Raising a lower bound with cutting planes, one fixed square at a time: one C–C π bond of the molecule C=CC(C)=CC with its H7–C1–C2–C3 dihedral at 80°

The molecule C₆H₁₀ (SMILES C=CC(C)=CC, with its heavy atoms numbered from the left), turned about its C1–C2 bond so that the dihedral H7–C1–C2–C3 is 80° (from 0°). Bond lengths in Å: C3–C5 1.34. We keep 2 electrons in 2 localized RHF/6-31G orbitals, and freeze the other 44. Filled in the mean field: 1 = π(C3–C5). Empty: 2 = π*(C3–C5).

Let a_p and b_p remove an up and a down electron from orbital p, and E_pq = a_p†a_q + b_p†b_q. Then H = Σ h_pq E_pq + ½ Σ (pq|rs) (E_pq E_rs − δ_qr E_ps) is defined by these rounded integrals, with h_pq = h_qp and (pq|rs) = (qp|rs) = (rs|pq). Any others are set to zero. That can drop small repulsion integrals, apart from their mean field, which we add to h. With that and the rounding, this H is only a model of the active space. Energies are in millihartree.
h11 = −824, h22 = −474, h12 = −10
(11|11) = 434, (11|22) = 448, (22|22) = 489
(12|12) = 129
(11|12) = 10, (22|12) = 2

E₀ is the lowest energy of this finite-basis H for N↑ = 1 up and N↓ = 1 down electrons. Write u_p = a_p†a_p and d_p = b_p†b_p for the occupations. ⟨H⟩ is linear in the moments, the expectation values of normal-ordered products, which make up the reduced density matrices (RDMs). As H is real, we can take the state to be real, so that a product and its adjoint have the same moment. We also average every state over exchanging up and down, so that ⟨d1⟩ = ⟨u1⟩ and so on. Minimizing ⟨H⟩ over all values of the moments that meet a chosen set of necessary conditions is a semidefinite program, and gives a lower bound (the variational 2-RDM method, or bootstrap).

The N-representability conditions that we impose are:
- Sum rules: ⟨(N↑ − 1)X⟩ = ⟨(N↓ − 1)X⟩ = 0, where X is 1, a_p†a_q or b_p†b_q.
- Box bounds: a product of occupations has a moment between 0 and 1, and any other moment is within ±0.5.
- ⟨A†A⟩ ≥ 0 for each single operator A that is a product of one or two creators or annihilators.
- The square O†O has ⟨O†O⟩ ≥ 0 for every real combination O of the operators in a chosen basis, so that their moment matrix ⟨A†B⟩ is positive semidefinite. It has a block for each way of changing N↑ and N↓, up to exchanging them: a†a (with b†b and 1), a†b, aa, ba, a†a†, a†b†, a and a†. Complete blocks give the P (pair), Q (hole pair) and G (particle–hole) conditions. With only two electrons, P alone would already be exact.

This H is small enough to diagonalize, so we do that first. To make a trial state, we take the main kets of the exact lowest state, and optimize and round their amplitudes. This trial state, which we don't normalize, gives an upper bound. In its kets, pq creates the singlet pair a_p†b_q† + a_q†b_p†, and pp creates a_p†b_p†.
ψ = 50|11⟩ − 8|22⟩
Its energy is U ≈ −1235.404, and its correlation energy, counted from its first ket, is 21. The orbitals hold 1.95 and 0.05 electrons. By the gap we mean U minus the lower bound, and by a gain or loss a rise or fall of the lower bound. We also solve with complete blocks beforehand, and use that bound and E₀ to judge our progress and decide when to stop.

We start with an empty basis. The bound is then −1488.0.

Instead of enlarging the basis, we now add cutting planes: single conditions ⟨O†O⟩ ≥ 0, in which O has up to 4 terms with fixed coefficients. The problem is then a linear program. The most violated cut on a few operators is the lowest eigenvector of their moment matrix at the minimizer. We also try 1 − θ times that matrix plus θ times the trial state's, which favours an O that nearly annihilates ψ. The eigenvectors are scaled and rounded to integers.

If the square averages to −v at the minimizer and to s in ψ, then moving the minimizer a fraction v/(v + s) of the way to ψ satisfies the cut. So its gain has the ceiling gap × v/(v + s). At each step we search all the operators, in the basis or not, for small sets that give a violated cut, and shortlist up to ten by cheap estimates that use ψ. We make their cuts for θ = 0, 0.5, 0.8 and 0.95, and discard any that the minimizer satisfies. We try the rest by solving again, and keep the best. Those that we show or work through are picked afterwards: the winner, and a random sample that favours cuts from the same set. Choices are made before rounding, and ties or very near ties are broken arbitrarily. Gains, losses and computed bounds follow from the rounded gaps, so a very small gain or loss shows as zero. Moments, matrix entries, weights and other diagnostics are each rounded from unrounded values, so they can disagree in the last digits, or show as zero when small. Numbers are computed in floating point unless they are called proved. Proved bounds are rounded outwards, and the windows between them come from the printed numbers, as do percentages. By the minimizer we mean the optimal moments, taken near their analytic centre if they aren't unique.

The dual solution is a certificate: it writes ⟨H⟩ as the bound plus nonnegative terms, such as weighted squares. A term's slack is its value in ψ, so the slacks add up to the gap and show where the bound, or ψ, falls short. In a tight certificate, an operator's square can therefore have a large weight only if the operator nearly annihilates ψ. A certificate's split into squares isn't unique, so squares that we quote in different places can come from different splits.

Step 1. The gap is 252.6. We try 12 cuts, and show 6.
Terms with most slack, taking at most one from each block: 258(0.5 + ⟨a1†b2†b1a2⟩) has 129; 258(0.5 + ⟨a1†b1†b2a2⟩) has 89.
The minimizer has ⟨a1†b2†b1a2⟩ = −0.5 (0.00 in ψ; coefficient 258 in ⟨H⟩, counting every term with this moment). For A = a1†a2 and B = b1†b2,
⟨A†A⟩ = ⟨u2⟩ − ⟨u1u2⟩ = 0
⟨A†B⟩ = ⟨a1†b2†b1a2⟩ = −0.5, ⟨B†B⟩ = ⟨u2⟩ − ⟨u1u2⟩ = 0
In ψ, these entries are 0.025; 0, 0.02.
θ | O | ⟨O†O⟩ | in ψ | ceiling | gain
0 | A + B | −1.0 | 0.05 | 241 | 129.0
0.5 | a1†a2 − u2 + b1†b2 | −2.0 | 0.07 | 244 | 32.0
0.8 | a1†a2 + b1†b2 − d2 | −2.0 | 0.07 | 244 | 32.0
0.8 | a1†b1 − a1†b2 − a2†b2 | −3.0 | 0.02 | 251 | 24.0
0 | b2a1 + b1a2 − b2a2 | −3.0 | 0.02 | 251 | 24.0
0.95 | a1†b1† + a1†b2† + a2†b1† | −3.0 | 0.02 | 251 | 24.0
We keep the square of a1†a2 + b1†b2. Since b1†b2 puts an electron into the nearly full π(C3–C5), it nearly annihilates ψ, and its square averages to only 0.025 there.

Step 2. The gap is 123.6. We try 22 cuts, and show 8.
Terms with most slack: 258(0.5 + ⟨a1†b1†b2a2⟩) has 89.
The minimizer has ⟨a1†b1†b2a2⟩ = −0.5 (−0.16 in ψ; coefficient 258 in ⟨H⟩). For A = a1†b2 and B = a2†b1,
⟨A†A⟩ = ⟨u2⟩ − ⟨u1d2⟩ = 0
⟨A†B⟩ = −⟨a1†b1†b2a2⟩ = 0.5, ⟨B†B⟩ = ⟨u1⟩ − ⟨u1d2⟩ = 1
In ψ, these entries are 0.025; 0.156, 0.975.
θ | O | ⟨O†O⟩ | in ψ | ceiling | gain
0 | 2A − B | −1.0 | 0.45 | 85 | 64.5
0.5 | 3A − B | −2.0 | 0.26 | 109 | 86.0
0.8 | 4A − B | −3.0 | 0.13 | 118 | 96.7
0.95 | 6A − B | −5.0 | <0.01 | 124 | 71.0
0.8 | 4 a1†a2 + b2†b1 | −3.0 | 0.13 | 118 | 94.0
0.95 | 6 b1†b2 + a2†a1 | −5.0 | <0.01 | 124 | 67.1
0.5 | 3 b2a2 + b1a1 | −2.0 | 0.26 | 109 | 86.0
0.95 | 6 a1†b1† + a2†b2† | −5.0 | <0.01 | 124 | 71.0
We keep the square of 4 a1†b2 − a2†b1. To see why a1†b2 and a2†b1 go together, note that a1†b2|22⟩ = −a2†b1|11⟩. These kets have amplitudes −8 and 50 in ψ, so they cancel in a1†b2 − 0.16 a2†b1. Its square averages to 0 in ψ, against 0.025 for a1†b2 alone.

Step 3. The gap is 26.85. We try 11 cuts, and show 6.
Terms with most slack: 32(0.5 − ⟨d2a1†a2⟩) has 16; the square of a1†a2 + b1†b2 with weight 129 has 6; the square of a1†b2 − 0.25 a2†b1 with weight 516 has 4.1.
The minimizer has ⟨a1†a2⟩ = 0.25 (0.00 in ψ; coefficient −40 in ⟨H⟩) and ⟨d1a1†a2⟩ = −0.25 (0.00 in ψ; coefficient 40 in ⟨H⟩). For A = a1†b1 and B = a1†b2,
⟨A†A⟩ = ⟨u1⟩ − ⟨u1d1⟩ = 0
⟨A†B⟩ = ⟨a1†a2⟩ − ⟨d1a1†a2⟩ = 0.5, ⟨B†B⟩ = ⟨u2⟩ − ⟨u1d2⟩ = 0
In ψ, these entries are 0; 0, 0.02.
θ | O | ⟨O†O⟩ | in ψ | ceiling | gain
0 | A − B | −1.0 | 0.02 | 26.3 | 15.45
0.95 | 2A − B | −2.0 | 0.02 | 26.6 | 16.00
0.8 | a1†a2 − d2 | −1.0 | 0.05 | 25.6 | 12.25
0.95 | a1†b1 − a1†b2 − a2†b2 | −2.0 | 0.02 | 26.6 | 16.00
0.5 | a1†b2 + a2†b2 | −1.0 | 0.02 | 26.3 | 15.45
0 | b2a1 + b1a2 − b2a2 | −2.0 | 0.02 | 26.6 | 16.00
We keep the square of 2 a1†b1 − a1†b2. Since a1†b2 puts an electron into the nearly full π(C3–C5), it nearly annihilates ψ, and its square averages to only 0.025 there.

Step 4. The gap is 10.85. We try 10 cuts, and show 6.
The minimizer has ⟨u2⟩ = 0 (0.025 in ψ). For A = a1†a2 and B = b2†b1,
⟨A†A⟩ = ⟨u2⟩ − ⟨u1u2⟩ = 0
⟨A†B⟩ = ⟨a1†b1†b2a2⟩ = −0.125, ⟨B†B⟩ = ⟨u1⟩ − ⟨u1u2⟩ = 1
In ψ, these entries are 0.02496; −0.156, 0.975.
θ | O | ⟨O†O⟩ | in ψ | ceiling | gain
0 | 7A + B | −0.75 | 0.014 | 10.7 | 0.19
0.95 | 13A + 2B | −2.5 | 0.01 | 10.8 | 0.20
0.5 | 7 b1†b2 + a2†a1 | −0.75 | 0.014 | 10.7 | 0.19
0.95 | 13 a1†b2 − 2 a2†b1 | −2.5 | 0.01 | 10.8 | 0.20
0.5 | 7 b2a2 + b1a1 | −0.75 | 0.014 | 10.7 | 0.19
0 | 7 a1†b1† + a2†b2† | −0.75 | 0.014 | 10.7 | 0.19
We keep the square of 13 a1†a2 + 2 b2†b1. Note that a1†a2|22⟩ = b2†b1|11⟩. These kets have amplitudes −8 and 50 in ψ, so they cancel in a1†a2 + 0.16 b2†b1. Its square averages to 0 in ψ, against 0.025 for a1†a2 alone.

Step 5. The gap is 10.65. We try 14 cuts, and show 6.
Terms with most slack: the square of a1†a2 + b1†b2 with weight 129 has 6.4; the square of a1†b2 − 0.25 a2†b1 with weight 508 has 4.0.
The minimizer has ⟨a1†b2†b1a2⟩ = −0.04 (0.00 in ψ; coefficient 258 in ⟨H⟩) and ⟨a1†b1†b2a2⟩ = −0.19 (−0.16 in ψ; coefficient 258 in ⟨H⟩). For A = a1†a2, B = b1†b2, C = a2†a1 and D = b2†b1,
⟨A†A⟩ = ⟨u2⟩ − ⟨u1u2⟩ = 0.037
⟨A†B⟩ = ⟨a1†b2†b1a2⟩ = −0.037, ⟨B†B⟩ = ⟨u2⟩ − ⟨u1u2⟩ = 0.037
⟨A†C⟩ = 0, ⟨B†C⟩ = ⟨a1†b1†b2a2⟩ = −0.194, ⟨C†C⟩ = ⟨u1⟩ − ⟨u1u2⟩ = 0.96
⟨A†D⟩ = ⟨a1†b1†b2a2⟩ = −0.194, ⟨B†D⟩ = 0, ⟨C†D⟩ = ⟨a1†b2†b1a2⟩ = −0.04, ⟨D†D⟩ = ⟨u1⟩ − ⟨u1u2⟩ = 0.96
In ψ, these entries are 0.025; 0, 0.025; 0, −0.156, 0.975; −0.156, 0, 0, 0.975.
θ | O | ⟨O†O⟩ | in ψ | ceiling | gain
0 | 4A + 4B + C + D | −1.3 | 0.25 | 8.9 | 6.86
0.5 | 5A + 5B + C + D | −2.0 | 0.08 | 10.2 | 9.27
0.8 | 6A + 6B + C + D | −2.8 | <0.01 | 10.7 | 9.81
0.95 | 12 b1†b2 + 2 a2†a1 + a1†a2 | −1.0 | 0.03 | 10.3 | 0.19
0.5 | 5 a1†a2 + 2 b1†b2 + b2†b1 | −0.65 | 0.14 | 8.8 | 8.18
0.5 | a1†b1 − a2†b2 | −0.074 | 0 | 10.7 | 6.86
We keep the square of 6 a1†a2 + 6 b1†b2 + a2†a1 + b2†b1. Note that b1†b2|22⟩ = a2†a1|11⟩. These kets have amplitudes −8 and 50 in ψ, so they cancel in b1†b2 + 0.16 a2†a1. Its square averages to 0 in ψ, against 0.025 for b1†b2 alone.

Step 6. The gap is 0.838. We try 22 cuts, and show 8.
Terms with most slack: the square of a1†b2 − 0.25 a2†b1 with weight 77 has 0.61; the square of a1†b1 − 0.5 a1†b2 with weight 32 has 0.20.
The minimizer has ⟨a1†b1†b2a2⟩ = −0.19 (−0.16 in ψ; coefficient 258 in ⟨H⟩). For A = a1†a2 and B = b2†b1,
⟨A†A⟩ = ⟨u2⟩ − ⟨u1u2⟩ = 0.037037
⟨A†B⟩ = ⟨a1†b1†b2a2⟩ = −0.194444, ⟨B†B⟩ = ⟨u1⟩ − ⟨u1u2⟩ = 0.963
In ψ, these entries are 0.02496; −0.1560, 0.975.
θ | O | ⟨O†O⟩ | in ψ | ceiling | gain
0 | 5A + B | −0.056 | 0.039 | 0.49 | 0.137
0.5 | 11A + 2B | −0.22 | 0.056 | 0.67 | 0.187
0.8 | 6A + B | −0.037 | 0.0016 | 0.80 | 0.230
0.95 | 31A + 5B | −0.61 | 0.002 | 0.84 | 0.245
0.5 | 11 b1†b2 + 2 a2†a1 | −0.22 | 0.056 | 0.67 | 0.187
0.8 | 6 a1†b2 − 4 a1†b1 + 4 a2†b2 − a2†b1 | −0.82 | 0.002 | 0.84 | 0.000
0.8 | 6 a1†b2 − a2†b1 | −0.037 | 0.0016 | 0.80 | 0.522
0.5 | 11 b2a2 + 2 b1a1 | −0.22 | 0.056 | 0.67 | 0.494
We keep the square of 6 a1†b2 − a2†b1.

Step 7. The gap is 0.316. We try 23 cuts, and show 7.
Terms with most slack: the square of a1†b1 − 0.5 a1†b2 with weight 32 has 0.20; the square of a1†b2 − 0.25 a2†b1 with weight 11 has 0.08.
The minimizer has ⟨u1⟩ = 0.960 (0.975 in ψ). For A = a1†b1 and B = a1†b2,
⟨A†A⟩ = ⟨u1⟩ − ⟨u1d1⟩ = 0
⟨A†B⟩ = ⟨a1†a2⟩ − ⟨d1a1†a2⟩ = 0.0100, ⟨B†B⟩ = ⟨u2⟩ − ⟨u1d2⟩ = 0.040
In ψ, these entries are 0; 0, 0.025.
θ | O | ⟨O†O⟩ | in ψ | ceiling | gain
0 | 4A − B | −0.040 | 0.025 | 0.194 | 0.160
0.5 | 6A − B | −0.080 | 0.025 | 0.241 | 0.213
0.8 | 11A − B | −0.18 | 0.025 | 0.277 | 0.246
0.95 | 37A − B | −0.70 | 0.025 | 0.31 | 0.241
0 | 4 a2†b2 + a1†b2 | −0.040 | 0.025 | 0.194 | 0.160
0.8 | 11 a1†b2† + a1†b1† | −0.18 | 0.025 | 0.277 | 0.246
0.95 | 37 a2†b1† + a1†b1† | −0.70 | 0.025 | 0.31 | 0.241
We keep the square of 11 a1†b1 − a1†b2.

With 7 cuts, the bound is −1235.474 and the gap is 0.070. We stop here, because the gap meets our target of 0.096. We did try 13 more cuts, which would have gained up to 0.022, but we leave them out. These are the cuts' weights in the final certificate, and what each is now worth:
step | gain when added | weight now | loss if removed now
1 | 129.0 | 0 | 0.000
2 | 96.7 | 0 | 0.000
3 | 16.00 | 0 | 0.000
4 | 0.20 | 0.078 | 0.026
5 | 9.81 | 3.5 | 10.30
6 | 0.522 | 14 | 0.721
7 | 0.246 | 1.5 | 0.246
Putting the cuts' terms into the basis instead (7 more operators), so that the solver can choose the coefficients, leaves a gap of 0.042.

Completing every block, which gives all of P, Q and G, would leave a gap of 0.035. Adding the T1 and T2 conditions as well, ⟨O†O + OO†⟩ ≥ 0 for every cubic O, would leave 0.035.

For a proof in whole numbers, we take the conditions that we chose, and leave out operators or split blocks wherever that loses little. We then search for whole numbers near their sum-of-squares certificate for 400⟨H⟩, by lattice reduction and simulated annealing, having found nothing good enough for 10⟨H⟩, 20⟨H⟩, 40⟨H⟩ or 100⟨H⟩.

Single squares, with |O|² = O†O: 30|13 a1†a2 + 2 b2†b1|² + 1395|6 a1†a2 + 6 b1†b2 + a2†a1 + b2†b1|² + 5680|6 a1†b2 − a2†b1|² + 582|11 a1†b1 − a1†b2|²
Sum rules: (N↑ − 1)(−494190 − 170258 u1 + 244022 d1 + 3196 b1†b2 + 195600 d2)
Subtract the averages of all these from 400⟨H⟩. For example, these coefficients of 400⟨H⟩ split as follows:
⟨u1⟩: −659200 = 79012 (single squares) − 738212 (sum rules)
⟨a1†a2⟩: −16000 = −12804 (single squares) − 3196 (sum rules)
⟨d1a1†a2⟩: 16000 = 12804 (single squares) + 3196 (sum rules)
⟨a1†b2†b1a2⟩: 103200 = 103230 (single squares) − 30 (remainder)
⟨a1†b1†b2a2⟩: 103200 = 103200 (single squares)
⟨d2a1†a2⟩: 3200 = 3196 (sum rules) + 4 (remainder)
The remainder is −494190 + 18⟨u2⟩ + 533878⟨u1u2⟩ + 129520⟨u1d2⟩ + 4⟨d2a1†a2⟩ − 30⟨a1†b2†b1a2⟩, which by the box bounds is at least −494207.
So E₀ ≥ −494207/400. The computed bound was −1235.474, so this shorter proof gives up 0.044.

With the trial state, we have proved −1235.518 ≤ E₀ ≤ −1235.404, a window of 0.114, or 0.54% of ψ's correlation energy. Our earlier diagonalization gave E₀ ≈ −1235.439, so the lower bound is off by 0.079 and the upper by 0.035.